Saturation field of competing exchange on a 1/4-depleted kagome lattice, J = (1, −1, 0.5, 0.6)

Spins 1/2 sit on an infinite kagome lattice with 1/4 of its sites removed. Its 2D cell has nine sites (A1 to A3, B1 to B6), and A2(0,−1) is A2 shifted by (0,−1) cells. Each cell's 15 bonds form four symmetry classes:
class 1, J₁ = 1: B1–B2, B3–B5, B4–B6 (making dimers)
class 2, J₂ = −1: A1–B4, A1–B6, A2–B3, A2–B5, A3–B1, A3–B2 (making three-site paths)
class 3, J₃ = 0.5: B1–B4, B2–B3, B5–B6 (making dimers)
class 4, J₄ = 0.6: A1–A2(0,−1), A1–A3(1,−1), A2–A3(1,0) (making triangles)
H = Σ J Sᵢ·Sⱼ − h Σ Sᶻᵢ counts each bond once, with ħ = 1. Bound h*, the least h at which the fully polarized state is a ground state.

Bounds are rounded outwards (lower ones down, upper ones up), and a tiny safety margin can shift even round values. Gaps come from the printed bounds.

Let p₁, p₂, p₃, p₄ average the singlet projector Π = 1/4 − S·S by class, and n average ν = 1/2 − Sᶻ. A cell's energy exceeds the polarized state's by −3p₁ + 6p₂ − 1.5 p₃ − 1.8 p₄ + 9hn. Since 0 ≤ Πᵢⱼ ≤ νᵢ + νⱼ, and the antiferromagnetic couplings sum to 1.2 at A1 and 1.5 at B1, h* ≤ 1.5.

Give a magnon, or one flipped spin, the amplitudes u = 0, 0, 0, −1, 1, −1, 1, 1, −1 on A1, A2, A3, B1, B2, B3, B4, B5, B6 in every cell. A bond's Π is then (Δu)²/2, and by class Σ(Δu)² is 3 × 2² = 12, 6 × 1² = 6, 3 × 2² = 12 and 0. So h* ≥ (12 − 6 + 0.5 × 12)/(2 × 6) = 1.

A search for compact bound states of two, three or four magnons found none that beats one magnon.

Spread the coefficients of −3p₁ + 6p₂ − 1.5 p₃ − 1.8 p₄ + 9hn over a cluster to make an operator W, perhaps with added terms whose weights cancel over equivalent places. If W ≥ 0, then summing its symmetry copies shows that no state lies below the polarized one, so h* ≤ h. Here is one of 12 clusters tried with tuned weights, the best trade-off of bound and simplicity in its size range:
I, A1 with its four neighbours and two further sites: A1, B4, B6, A2(0,−1), A3(1,−1), B1, B5
The table has the best h at which a search by Newton's method certified each, to 0.001, with the number of free weights in brackets.
cluster | sites | equal weights | tuned weights | added pair terms | added three-site terms | gap relative to 1.000 | seconds
I | 7 | 1.310 | 1.001 (3) | 1.001 (5) | 1.001 (6) | 0.10% | 1

At h = 1.01, number the sites of I from 1 to 7 and share out these weights evenly:
Π, class 1, total −3: −3 over 2–3
Π, class 2, total 6: 6 over 1–2, 1–3
Π, class 3, total −1.5: −1.5 over 2–6, 3–7
Π, class 4, total −1.8: −1.2 over 1–4, 1–5; −0.6 over 4–5
ν, A sites, total 3.03: 0.83 over 1; 2.2 over 4, 5
ν, B sites, total 6.06: 4.56 over 2, 3; 1.5 over 6, 7
With 1 to 6 flipped spins, W's lowest levels are 0.015, 0.21, 0.60, 1.8, 2.9, 4.9, and no other sector of flipped spins goes below the least of them. Interval Cholesky factorization proves W ≥ 0.014 outside the polarized state, where it vanishes, so h* ≤ 1.01. The table's 1.001 comes from a separate certificate at that h, with the weights tuned to seven decimals.

The best upper bound is the table's entry for I with tuned weights, whose certificate isn't printed. So 1.000 ≤ h* ≤ 1.001. The two sides are only 0.001 apart.